Completing the square for H₆⁵⁺ as a triangle with spokes

Nuclei 1–3 (charge 1) are at height z = 0, 0.72 from the z axis, at azimuths 0°, 120° and 240°; nuclei 4–6 (charge 1) are at height z = 0, 1.68 from the z axis, at azimuths 0°, 120° and 240°. They are held fixed. An electron in ℝ³, at distances r₁, …, r₆ from them, has H = −½Δ − 1/r₁ − … − 1/r₆ in atomic units. We bound its ground energy E from below by an inequality that holds point by point.

Bounds are rounded outwards (lower ones down, upper ones up). Gaps, and the percentages of them closed, come from the printed numbers.

For any real vector field F, ‖∇ψ + Fψ‖² ≥ 0 shows that E is at least the infimum of W = V + ½div F − ½|F|², V being H's potential. With unit vectors uᵢ pointing away from the nuclei, div uᵢ = 2/rᵢ. So F = u₁ + u₂ + u₃ + u₄ + u₅ + u₆ cancels V exactly, but reaches |F| = 6 far away and proves only E ≥ −18.

The point group D₃h makes the sites within {1–3} and {4–6} equivalent. The distances are
site | to 1 | to 2 | to 3 | to 4 | to 5 | to 6
1 | 0 | 1.25 | 1.25 | 0.96 | 2.13 | 2.13
4 | 0.96 | 2.13 | 2.13 | 0 | 2.91 | 2.91

Keep those cusps but let F = Σ fᵢuᵢ weaken with tᵢ = rᵢ/(rᵢ + 1.5). Then V + ½div F = Σ [(fᵢ − Zᵢ)/rᵢ + ½uᵢ·∇fᵢ], Zᵢ being the charges. Tuning the coefficients, and then searching among round ones nearby, gives
f₁ = 1 − 2.6t₁ + t₁² + 2.9t₁(t₂+t₃) + 1.1t₁(t₅+t₆),
f₄ = 1 − 1.9t₄ − 4t₄² − 0.2t₄t₁ − 1.7t₄(t₂+t₃) + t₄(t₅+t₆),
and the others by symmetry. Far away every t is 1, so Σ fᵢ = 3×7.4 + 3×(−6.5) = 2.7 and W = −3.645. At some nearer points, in floating point, with W from the two rounded columns before it:
point | all tᵢ | all fᵢ | V + ½div F | ½F² | W
centroid | 0.32 0.32 0.32 0.53 0.53 0.53 | 1.25 1.25 1.25 −1.18 −1.18 −1.18 | −4.007 | 0.000 | −4.007
midway 1–4 | 0.24 0.53 0.53 0.24 0.63 0.63 | 1.50 1.59 1.59 0.16 −2.10 −2.10 | −3.235 | 0.392 | −3.627
midway 1–2 | 0.29 0.29 0.42 0.51 0.51 0.58 | 1.28 1.28 1.27 −1.08 −1.08 −1.46 | −3.826 | 0.113 | −3.939
midway 1–5 | 0.42 0.17 0.48 0.56 0.42 0.61 | 1.35 1.25 1.32 −1.40 −0.64 −1.70 | −3.414 | 0.680 | −4.094
midway 4–5 | 0.34 0.34 0.51 0.49 0.49 0.63 | 1.50 1.50 1.50 −1.10 −1.10 −1.94 | −3.097 | 0.967 | −4.064
At a nucleus W stays finite, but can depend on the direction of approach: −4.21 ± 0.03 at 1 and −3.83 ± 0.16 at 4. The lowest value that a search finds is −4.262, at the distances 0.55, 1.4, 1.4, 1.1, 2.2, 2.2 from the nuclei. Points prove nothing between them, so interval arithmetic covers space, up to symmetry, with about 200000 boxes, and proves W ≥ −4.27 in all of them and beyond. Hence E ≥ −4.27.

W is concave in the coefficients, so tuning them is a convex problem. The proved floors below come from unrounded coefficients, tuned with a penalty on their size and a margin far away to spare boxes; the last column is the optimum without those, on sample points and uncertified. If ten million boxes give no proof, the penalty is raised, and the table counts only the last try. Gaps are measured from the top of −4.1070 ≤ E ≤ −4.1057, which 19 Sturmian shells give in 2.3 s.
terms in fᵢ | coefficients | E ≥ | gap/(−E) | boxes | time | optimum
tᵢ | 2 | −5.21 | 27% | 6000 | 0.5 s | −5.19
up to tᵢ² | 4 | −4.69 | 14% | 7000 | 0.6 s | −4.68
up to tᵢ⁴ | 8 | −4.5 | 9.6% | 4000000 | 9.1 s | −4.45
up to tᵢ², tᵢtⱼ | 10 | −4.23 | 3.0% | 400000 | 4.7 s | −4.22
up to tᵢ³, tᵢtⱼ | 12 | −4.169 | 1.5% | 3000000 | 26 s | −4.168
up to tᵢ⁴, tᵢtⱼ, tᵢ²tⱼ, tᵢtⱼ² | 26 | −4.146 | 0.98% | 4000000 | 36 s | −4.115

From the optimum −4.68, two more powers of tᵢ close 40% of the gap, and the products tᵢtⱼ instead close 80%. Leaving out one product and its symmetric partners widens the fourth row's optimal gap by under a fifth for t₁t₂ (1.25 apart), t₁t₄ (0.96 apart), t₁t₅ (2.13 apart) or t₄t₅ (2.91 apart).